Moment hierarchy for a compass-type model on the J₁–J₂–J₃ square lattice, K = (−1, −0.5, −0.4)

Spins 1/2 with Pauli matrices σ = (X, Y, Z) sit on the infinite J₁–J₂–J₃ square lattice. Its 2D cell has one site (A), and A(1,0) is A shifted by (1,0) cells. Each cell's six bonds form three symmetry classes:
class 1, K₁ = −1: x-bonds A–A(1,0), A–A(0,1) (first neighbours, making a connected net)
class 2, K₂ = −0.5: y-bonds A–A(1,1), A–A(1,−1) (second neighbours, making separate nets)
class 3, K₃ = −0.4: z-bonds A–A(2,0), A–A(0,2) (third neighbours, making separate nets)
H = Σ K σᵞᵢσᵞⱼ counts each bond once. Here γ is the bond's own axis. Bound the ground-state energy per site, e.

Bounds and proved ranges are rounded outwards (lower ends down, upper ends up). Gaps and percentages come from the printed numbers.

Let k₁, k₂, k₃ be the means of ⟨σᵞσᵞ⟩ over each class. Then e = −2k₁ − k₂ − 0.8 k₃. Squares give a first bound. Products are symmetrized, so that anticommuting strings cancel, and a string outside H is bounded by ±1.
Call A site 0 and A(1,0), A(−1,0), A(0,1), A(0,−1), A(1,1), A(1,−1), A(−1,1), A(−1,−1), A(2,0), A(−2,0), A(0,2), A(0,−2) sites 1 to 12, with T₁ = X₀X₁+X₀X₂+X₀X₃+X₀X₄, T₂ = Y₀Y₅+Y₀Y₆+Y₀Y₇+Y₀Y₈ and T₃ = Z₀Z₉+Z₀Z₁₀+Z₀Z₁₁+Z₀Z₁₂. For V = −4.7 + T₁ + 0.5 T₂ + 0.4 T₃,
  0 ≤ V² = 22.09 − 9.4 T₁ − 4.7 T₂ − 3.76 T₃ + T₁² + T₁T₂ + 0.8 T₁T₃ + 0.25 T₂² + 0.4 T₂T₃ + 0.16 T₃².
On average T₁ = 4k₁, T₂ = 4k₂, T₃ = 4k₃, T₁² ≤ 16, T₁T₂ = 0, T₁T₃ = 0, T₂² ≤ 16, T₂T₃ = 0 and T₃² ≤ 16, so −37.6 k₁ − 18.8 k₂ − 15.04 k₃ ≥ −44.65.
Multiplying by 5/94 gives e ≥ −2.3750.

Any state bounds e from above. These repeat a unit along the given cell vectors, perhaps with commuting or disjoint gates on top, so that interval arithmetic can evaluate them on the infinite lattice.
optimized unit | repeated by | e ≤
one unentangled spin | (1,0) (0,1) | −2 + 10⁻⁶
one spin with 6 commuting gates exp(−iθSᶻSᶻ), one a bond, in local axes | (1,0) (0,1) | −2.0485
one 16-site cluster | (4,0) (0,4) | −2.0266
one 16-site cluster joined by three 4-site gates | (4,0) (0,4) | −2.0345

The matrix ⟨P†Q⟩ over any list of operators is positive semidefinite in every state. A ground state averaged over symmetries keeps its energy, so entries can be equated under translations and 8 point operations, and many vanish or coincide by spin symmetries and time reversal. Optimizing over the remaining entries, or moments, is a semidefinite program, whose dual certificate is verified in interval arithmetic. The list is centred on A, with 1 included, and reach is the sum of an operator's sites' distances from the centre, in bonds. For example, with A, A(1,0), A(1,1), A(2,0) as sites 0 to 3, the matrix's real part includes
P \ Q | X₀ | X₁ | iY₀Z₃ | iZ₀Y₂
X₀ | 1 | k₁ | −k₃ | k₂
X₁ | k₁ | 1 | 0 | 0
iY₀Z₃ | −k₃ | 0 | 1 | 0
iZ₀Y₂ | k₂ | 0 | 0 | 1

rung | operators added (how many) | moments | e ≥ | relative gap to −2.0485 | uncertified k₁, k₂, k₃ | seconds
1 | X, Y, Z to reach 1 (39); H's own bond strings to reach 1 (12) | 18 | −2.3749 | 16% | 0.84, 0.42, 0.34 | <0.1
2 | X, Y, Z to reach 5 (663); H's own bond strings to reach 4 (178) | 542 | −2.3749 | 16% | 0.84, 0.42, 0.34 | 2
3 | other Pauli strings on bonds to reach 2 (336) | 1171 | −2.0571 | 0.42% | 0.97, 0.07, 0.06 | 5
4 | other Pauli strings on bonds to reach 4 (1424) | 3385 | −2.0570 | 0.41% | 0.97, 0.07, 0.06 | 32

Starting from rung 3's −2.0571, each group of operators is either dropped or extended by one shell, and the extensions' gains were used to choose rung 4:
operators | e ≥ if dropped | next reach (how many) | moments | e ≥ if extended
X, Y, Z | −2.0674 | not run | – | –
H's own bond strings | −2.0571 | 5 (314) | 1597 | −2.0571
other Pauli strings on bonds | −2.3749 | 3 (912) | 2457 | −2.0570
Dropping other Pauli strings on bonds costs most, 0.3178 or 3695% of that rung's gap.

Rung 4 raises the −2.3750 worked out above to −2.0570, with a separate certificate that isn't printed. So −2.0570 ≤ e ≤ −2.0485, which is 0.0485 to 0.0570 below the unentangled state's −2. Diagonalizing 16 sites with periods (3,2) (2,−4) gives an uncertified −2.0500. Minimizing and maximizing a mean under rung 3 and e ≤ −2.0485 bounds it too.
symmetry-averaged mean | rung 4, uncertified | best trial state | proved range
k₁ | 0.971 | 0.977 | 0.943 to 0.990
k₂ | 0.070 | 0.058 | 0.034 to 0.110
k₃ | 0.056 | 0.046 | 0.021 to 0.095

At other values of K₃, rung 3 and a state with commuting gates, its repeating unit and angles chosen afresh for each row, give these bounds, beside the rung's uncertified means:
K₃ | e ≥ | e ≤ | relative gap | k₁ | k₂ | k₃
−1 | −2.2424 | −2.1456 | 4.5% | 0.45 | 0.08 | 0.63
−0.8 | −2.1336 | −2.1041 | 1.4% | 0.91 | 0.07 | 0.15
−0.6 | −2.0864 | −2.0716 | 0.71% | 0.95 | 0.07 | 0.09
−0.2 | −2.0402 | −2.0350 | 0.26% | 0.98 | 0.07 | 0.03
0 | −2.0362 | −2.0315 | 0.23% | 0.98 | 0.08 | −0.01
0.4 | −2.0648 | −2.0546 | 0.50% | 0.96 | 0.09 | −0.07